A particle in a convex hexagon

The vertices are A(0, 0), B(3, 1), C(5, 3), D(3, 5), E(2, 5) and F(1, 3). Bound the lowest eigenvalue λ of the continuum −∇² with hard walls.

Bounds are rounded outwards (lower ones down, upper ones up), and mean energies are rounded up. Gaps and errors come from the printed bounds.

Each side has a linear function d that vanishes on it, and a point's distance from it is d/|∇d|.

side | function | length | value at (3, 3) | length/distance
AB | d₁ = 3y − x | √10 | 6 | 5/3
BC | d₂ = y + 2 − x | 2√2 | 2 | 2
CD | d₃ = 8 − x − y | 2√2 | 2 | 2
DE | d₄ = 5 − y | 1 | 2 | 1/2
EF | d₅ = 2x + 1 − y | √5 | 4 | 5/4
FA | d₆ = 3x − y | √10 | 6 | 5/3

The area is S = 13, the perimeter P = 15.2175, and the last column adds up to Q = 9.0833. As 3d₂ + d₃ + 2d₅ = 16, the inradius is R ≤ 16/(3√2 + √2 + 2√5) ≤ 1.580. With j = 2.4048255… the first zero of J₀, the classical inequalities for convex regions give:

name | inequality | bound
Hersch | λ ≥ (π/2R)² | 0.9883
Makai | λ ≥ (πP/4S)² | 0.8452
Faber–Krahn | λ ≥ πj²/S | 1.397
Pólya–Szegő | λ ≤ j²Q/2S | 2.021
Pólya | λ ≤ (πP/2S)² | 3.381

Next, |∇ψ|² = (∂yψ)² + (∂xψ)². The longest chords in these directions are (13/3)×(0, 1) (between E and (2, 2/3)) and 4×(1, 0) (between F and C). On a chord t×v, the squared derivative along v costs at least π²/t², so λ ≥ π²(9/169 + 1/16) ≥ 1.142.

Barta's bound is the infimum of −∇²φ/φ for a positive φ. With φ = d₁^0.4 d₂^0.6 d₃^0.9 d₄^0.1 d₅^0.5 d₆^0.5 that ratio is

2.4/d₁² + 0.48/d₂² + 0.18/d₃² + 0.09/d₄² + 1.25/d₅² + 2.5/d₆² − 1.92/(d₁d₂) + 1.44/(d₁d₃) + 0.24/(d₁d₄) + 2/(d₁d₅) + 2.4/(d₁d₆) + 0.12/(d₂d₄) + 1.8/(d₂d₅) + 2.4/(d₂d₆) − 0.18/(d₃d₄) + 0.9/(d₃d₅) + 1.8/(d₃d₆) − 0.1/(d₄d₅) − 0.1/(d₄d₆) − 3.5/(d₅d₆).

Exact Bernstein coefficients on 17 triangles show it to be at least 1.02. At (2.8, 3), where d = (6.2, 2.2, 2.2, 2, 3.6, 5.4), it is 1.027. This bound is below Faber–Krahn's.

Crouzeix–Raviart elements prove λ₂ ≥ 3.35, so Temple's bound is mean − variance/(3.35 − mean). The trial states are d₁d₂d₃d₄d₅d₆ times a polynomial. The mean energy and variance below belong to the polynomial that is best for Temple, and Rayleigh's upper bound has its own.

degree | terms | mean | variance | Temple | Rayleigh | gap/Rayleigh | time
0 | 1 | 1.923 | 3.07 | no bound | 1.923 | – | 5 ms
1 | 3 | 1.981 | 1.955 | 0.552 | 1.834 | 70% | 6 ms
2 | 6 | 1.953 | 1.7975 | 0.666 | 1.736 | 62% | 7 ms
4 | 15 | 2.062 | 1.465 | 0.924 | 1.702 | 46% | 10 ms
6 | 28 | 2.077 | 1.298 | 1.057 | 1.687 | 37% | 20 ms
8 | 45 | 2.090 | 1.161 | 1.168 | 1.6806 | 31% | 30 ms

Lehmann–Goerisch with 701 quintic finite-element functions gives 1.674683 ≤ λ ≤ 1.674685. Measured from the latter, Temple's error at degree 8 is about 86 times Rayleigh's. At F, with 171.9°, ψ grows as r^1.05, but these polynomials as r².